Bounds from closed walks for the Hubbard model on a chain with four-rings and three sites per cell at n = 1

Spin-½ electrons move on an infinite one-dimensional lattice with sites A, B and C in each cell. Each cell's bonds, with the far end's cell offset in brackets, are of four types:
  α: A–C
  β: B–C
  γ: A–A(1)
  δ: C–C(1)
Coordination numbers are 3 for A, 1 for B, and 4 for C.

  H = −Σ_bonds t T_ij + Σ_sites U d_i,

with T_ij = Σ_σ (c†_iσ c_jσ + h.c.), n_i = n_i↑ + n_i↓ and d_i = n_i↑ n_i↓. Here t = 1 and U = 12. There is n = 1 electron per site, and e is the ground-state energy per site. What do closed walks prove about e and ⟨d⟩?

Bounds are rounded outwards (lower ones down, upper ones up). Gaps come from the printed bounds, as does the percentage after “at least”, which is rounded down.

The Langer–Mattis bound. The lattice is bipartite, so averaging over particle–hole conjugation makes every ⟨n_iσ⟩ = ½. Then b_iσ = (2n_i,−σ − 1)c_iσ has {b, b†} = 1 and ⟨{c, b†}⟩ = 0, so c and b obey Pauli's principle as two orbitals would. Since d = (c†b + b†c)/4 + n_σ/2, H is quadratic in them apart from U/4 per site, and a level ε of the hopping matrix gives the block [[ε, 1.5], [1.5, 0]] for each spin. Filling the negative levels gives
  e ≥ 3 − avg √(ε² + 9),
where avg is the mean over that matrix's spectrum. The Fermi sea in a staggered magnetic field ±Δ has ⟨d_i⟩ = ¼ − m_i², m_i being its staggered shift of ⟨n_i↑⟩. With |U|m² ≥ 2Δm − Δ²/|U|,
  e ≤ 3 + Δ²/12 − avg √(ε² + Δ²).

At wave number k the levels solve ε³ + (4 cos k)ε² + (2 cos 2k)ε − 2 cos k = 0. Let w count the walks of j steps to each site. Then Σw², averaged over the start, is M_2j = avg ε^2j.
  From A, by j:
    1: 1 on A(−1), C, A(1). Σw² = 3.
    2: 3 on A; 2 on C(−1), C(1); 1 on A(−2), B, A(2). Σw² = 20.
    3: 8 on C; 6 on A(−1), A(1); 3 on C(−2), C(2); 2 on B(−1), B(1); 1 on A(−3), A(3). Σw² = 164.
    4: 20 on A; 19 on C(−1), C(1); 10 on A(−2), A(2); 8 on B; 4 on C(−3), C(3); 3 on B(−2), B(2); 1 on A(−4), A(4). Σw² = 1438.
    5: 66 on C; 49 on A(−1), A(1); 36 on C(−2), C(2); 19 on B(−1), B(1); 15 on A(−3), A(3); 5 on C(−4), C(4); 4 on B(−3), B(3); 1 on A(−5), A(5). Σw² = 13006.
  From B, by j:
    1: 1 on C. Σw² = 1.
    2: 1 on C(−1), A, B, C(1). Σw² = 4.
    3: 4 on C; 2 on A(−1), A(1); 1 on C(−2), B(−1), B(1), C(2). Σw² = 28.
    4: 8 on C(−1), A, C(1); 4 on B; 3 on A(−2), A(2); 1 on C(−3), B(−2), B(2), C(3). Σw² = 230.
    5: 28 on C; 19 on A(−1), A(1); 13 on C(−2), C(2); 8 on B(−1), B(1); 4 on A(−3), A(3); 1 on C(−4), B(−3), B(3), C(4). Σw² = 2008.
    6: 68 on C(−1), C(1); 66 on A; 36 on A(−2), A(2); 28 on B; 19 on C(−3), C(3); 13 on B(−2), B(2); 5 on A(−4), A(4); 1 on C(−5), B(−4), B(4), C(5). Σw² = 18094.
  From C, by j:
    1: 1 on C(−1), A, B, C(1). Σw² = 4.
    2: 4 on C; 2 on A(−1), A(1); 1 on C(−2), B(−1), B(1), C(2). Σw² = 28.
    3: 8 on C(−1), A, C(1); 4 on B; 3 on A(−2), A(2); 1 on C(−3), B(−2), B(2), C(3). Σw² = 230.
    4: 28 on C; 19 on A(−1), A(1); 13 on C(−2), C(2); 8 on B(−1), B(1); 4 on A(−3), A(3); 1 on C(−4), B(−3), B(3), C(4). Σw² = 2008.
    5: 68 on C(−1), C(1); 66 on A; 36 on A(−2), A(2); 28 on B; 19 on C(−3), C(3); 13 on B(−2), B(2); 5 on A(−4), A(4); 1 on C(−5), B(−4), B(4), C(5). Σw² = 18094.
Carried on to j = 6, this gives M_2 = (3 + 1 + 4)/3 = 8/3, M_4 = (20 + 4 + 28)/3 = 52/3, M_6 = (164 + 28 + 230)/3 = 422/3, M_8 = (1438 + 230 + 2008)/3 = 3676/3, M_10 = 11036 and M_12 = 304234/3.

In x = ε², the square root has negative even derivatives and positive odd ones. So Gauss's quadrature overestimates its mean, and Radau's, with an extra node at x = 0, underestimates it.
  One Gauss node, at M_2: e ≥ 3 − √(8/3 + 9) ≥ −0.4157.
  One Radau node, at M_4/M_2 = 6.5 with weight M_2²/M_4 = 16/39, and Δ = 5.8: 3 + 841/300 − (23/39) × 5.8 − (16/39)√(6.5 + 33.64) gives e ≤ −0.2164.
More nodes are zeros of the orthogonal polynomials P_(j+1) = εP_j − a_j P_(j−1), with a_j = 8/3, 23/6, 63/23, 1203/644, 312041/101052, ≈2.2821. Numbers marked ≈ are rounded from exact fractions, which the later steps use. An equation with ≈ has rounded coefficients, and the nodes solve the exact one. Each sum is of weight × square root, and its bound is certified from unrounded values.
  Gauss, to M_6: 46x² − 425x + 336 = 0 at 0.87310 and 8.36603; 0.76063 × 3.14215 + 0.23937 × 4.16726 ≈ 3.38753, so e ≥ −0.3876.
  Radau, to M_8, Δ = 5.8: 56x² − 622x + 1089 = 0 at 2.177816 and 8.929327; 0.368228 × 5.800000 + 0.440588 × 5.984799 + 0.191184 × 6.524517 ≈ 6.019936, so e ≤ −0.2166.
  Gauss, to M_10: 3609x³ − 51230x² + 173146x − 81402 = 0 at 0.55893, 4.34188 and 9.29426; 0.64532 × 3.09175 + 0.20001 × 3.65265 + 0.15467 × 4.27718 ≈ 3.38729, so e ≥ −0.3873.
  Radau, to M_12, Δ = 5.8: x³ − 16.477x² + 73.324x − 66.934 ≈ 0 at 1.22501, 5.75065 and 9.50153; 0.24414 × 5.80000 + 0.47951 × 5.90466 + 0.14569 × 6.27620 + 0.13066 × 6.56822 ≈ 6.01994, so e ≤ −0.2166.
Walks of 16, 24 or 32 steps give −0.3873 ≤ e ≤ −0.2166, in <0.1 s. By Radau's rule the lower formula is at most −0.3872.

Anderson's bound instead spreads one cell of H − μN over equivalent terms of an operator h on the sites A0 C0 A1 B1 C1 C2, numbered from 1, and takes its lowest level over all particle numbers. Sites are named by position, so B1 is site B of cell 1. The best weights, at μ = 6, round to
  h = −0.29 T_12 − 0.71 T_35 − T_45 − T_13 − 0.53 T_25 − 0.47 T_56 + 5.63 d_1 + 6.37 d_3 + 12 d_4 + 0.37 d_2 + 11.69 d_5 − 0.06 d_6 − 2.81 n_1 − 3.19 n_3 − 6 n_4 − 0.19 n_2 − 5.84 n_5 + 0.03 n_6.
With 0, 1, 2, … electrons the lowest levels are about 0.00, −7.03, −12.48, −16.40, −18.96, −19.180, −19.177, −19.180, −18.97, −16.41, −12.49, −7.03, 0.00. The proved minimum gives e ≥ [−19.1800 + 6 × 3]/3 ≥ −0.3934. A separate certificate, not shown, has less rounded coefficients, and its own minimum over all particle numbers gives −0.3923.
Below, U varies, and the best bounds' gap is relative to |upper bound|.
U | Langer–Mattis | cluster | upper bound | gap
3 | −0.8576 | −0.9893 | −0.6791 | 26%
6 | −0.6203 | −0.6766 | −0.4052 | 53%
12 | −0.3873 | −0.3923 | −0.2166 | 79%
24 | −0.2132 | −0.2048 | −0.1103 | 86%
48 | −0.1099 | −0.1032 | −0.0554 | 86%
The cluster is better at U = 24 and 48. At large U the two formulas tend to −(16/3)/|U| and −(8/3)/|U|.

At U = 12, a matrix-product state of bond dimension 100 improves the upper bound to −0.2642, so at least 27% of the gap between the two 32-step bounds lies on the upper side. Thus −0.3873 ≤ e ≤ −0.2642. The lower bound comes from walks of 32 steps, by a separate certificate that is not shown. Since e is concave in U with slope ⟨d⟩, the chord to U = 24 gives ⟨d⟩ ≥ (−0.2048 + 0.2642)/12 ≥ 0.004, and that to U = 6 gives ⟨d⟩ ≤ (−0.2642 + 0.6203)/6 ≤ 0.060. Uncertified, the lower formula's slope is 0.025, and the best trial state has 0.020.